Sharing the kinetic energy among the terms of a Coulomb-plus-logarithmic potential for charmonium

In the continuum in three dimensions, H = −0.625∇² + V(r), in GeV and GeV⁻¹, for two quarks of mass 1.6, with V(r) = −0.1/r + 0.6 ln r. Bound the lowest level E for ℓ = 0, ℓ = 1 and ℓ = 3 by splitting H into two one-term problems. Errors, in brackets, are relative to the kinetic energy.

Bounds are rounded outwards (lower ones down, upper ones up), and the scaled levels ε are rounded down. Errors come from the printed numbers.

Give each term a share x of T = −0.625∇². The lowest level of a sum is at least the sum of the lowest levels, which by scaling are 0.016ε/x for −0.1/r and 0.6[ε − ½ ln(0.96/x)] for 0.6 ln r. Each ε is the level for coefficients of unit size. It depends on λ, where the centrifugal term is (λ² − ¼)/r². For −1/r, ε = −1/(1 + 2λ)². Validated node counts bound ε from below in the other cases. The best shares make ⟨T⟩ equal in the pieces' own ground states. Next, λ²/r² can have its own shares y, so that a piece's kinetic part is proportional to x(−d²/dr² − 1/(4r²)) + yλ²/r², and its own λ is λ√(y/x). The best y make the pieces agree on ⟨1/r²⟩ too. Moments are uncertified, as is a piece's slack, which is its energy in the true state minus its lowest level. Errors are measured from the middle of the true level's interval.

For ℓ = 0, λ = 0.5, and the true level has 0.5691443 < E < 0.5691444, ⟨T⟩ ≈ 0.336 and ⟨1/r²⟩ ≈ 0.893. With ε = −0.25 and 1.04433, equal shares give −0.0080 + 0.4309, or E ≥ 0.422 (44%), and ⟨T⟩ ≈ 0.0160 and 0.600. Shares 0.109 and 0.891 give −0.03670 + 0.60422, or E ≥ 0.5675 (0.49%), with ⟨T⟩ ≈ 0.337 and 0.337, and ⟨1/r²⟩ ≈ 1.08 and 0.876. With both kinds of share:
term | x | y | own λ | ε | level | ⟨1/r²⟩ | share of slack
−0.1/r | 0.077 | 0.15 | 0.69786 | −0.174232 | −0.036204 | 0.900 | 91%
0.6 ln r | 0.923 | 0.85 | 0.47982 | 1.02779 | 0.604883 | 0.896 | 9%
This sums to E ≥ 0.56867 (0.14%), so y removes 71% of the error. The radial function exp(−½(r/b)²) has ⟨H⟩ ≈ 0.9375/b² − 0.112838/b + 0.010947 + 0.6 ln b. At b = 1.68 that is 0.3322 − 0.0672 + 0.3222, so E ≤ 0.588 (5.6%). The radial function exp(−½(r/b)^1.4) has ⟨H⟩ ≈ 0.4475821/b² − 0.0828828/b + 0.21900847 + 0.6 ln b. At b = 1.15 that is 0.3384364 − 0.0720720 + 0.3028656, so E ≤ 0.569230 (0.025%).

For ℓ = 1, λ = 1.5, and the true level has 0.9622491 < E < 0.9622492, ⟨T⟩ ≈ 0.318 and ⟨1/r²⟩ ≈ 0.153. With ε = −0.0625 and 1.64114, equal shares give −0.00200 + 0.78899, or E ≥ 0.786 (55%), and ⟨T⟩ ≈ 0.00400 and 0.600. Shares 0.0561 and 0.9439 give −0.017825 + 0.979610, or E ≥ 0.96178 (0.15%), with ⟨T⟩ ≈ 0.318 and 0.318, and ⟨1/r²⟩ ≈ 0.169 and 0.153. With both kinds of share:
term | x | y | own λ | ε | level | ⟨1/r²⟩
−0.1/r | 0.033 | 0.0661 | 2.1229 | −0.0363386 | −0.0176187 | 0.153
0.6 ln r | 0.967 | 0.9339 | 1.4741 | 1.6294 | 0.9798196 | 0.153
This sums to E ≥ 0.962200 (0.015%), so y removes 90% of the error. The radial function r exp(−½(r/b)^1.4) has ⟨H⟩ ≈ 0.61268925/b² − 0.0489105/b + 0.482778 + 0.6 ln b. At b = 1.39 that is 0.3171105 − 0.0351874 + 0.6803602, so E ≤ 0.962284 (0.011%).

For ℓ = 3, λ = 3.5, and the true level has 1.36540896 < E < 1.36540897, ⟨T⟩ ≈ 0.309 and ⟨1/r²⟩ ≈ 0.0335. With ε = −0.015625 and 2.28414, equal shares give −0.0005 + 1.1748, or E ≥ 1.174 (62%), and ⟨T⟩ ≈ 0.00100 and 0.600. Shares 0.0285 and 0.9715 give −0.008772 + 1.374056, or E ≥ 1.36528 (0.042%), with ⟨T⟩ ≈ 0.308 and 0.309, and ⟨1/r²⟩ ≈ 0.0352 and 0.0335. With both kinds of share:
term | x | y | own λ | ε | level | ⟨1/r²⟩
−0.1/r | 0.015 | 0.0309 | 5.0234 | −0.00819446 | −0.00874076 | 0.0336
0.6 ln r | 0.985 | 0.9691 | 3.4716 | 2.27738 | 1.37414051 | 0.0335
This sums to E ≥ 1.3653997 (0.0030%), so y removes 93% of the error. The radial function r³ exp(−½(r/b)^1.4) has ⟨H⟩ ≈ 0.870206/b² − 0.0293065/b + 0.7632698 + 0.6 ln b. At b = 1.68 that is 0.3083213 − 0.0174443 + 1.0745461, so E ≤ 1.365424 (0.0049%).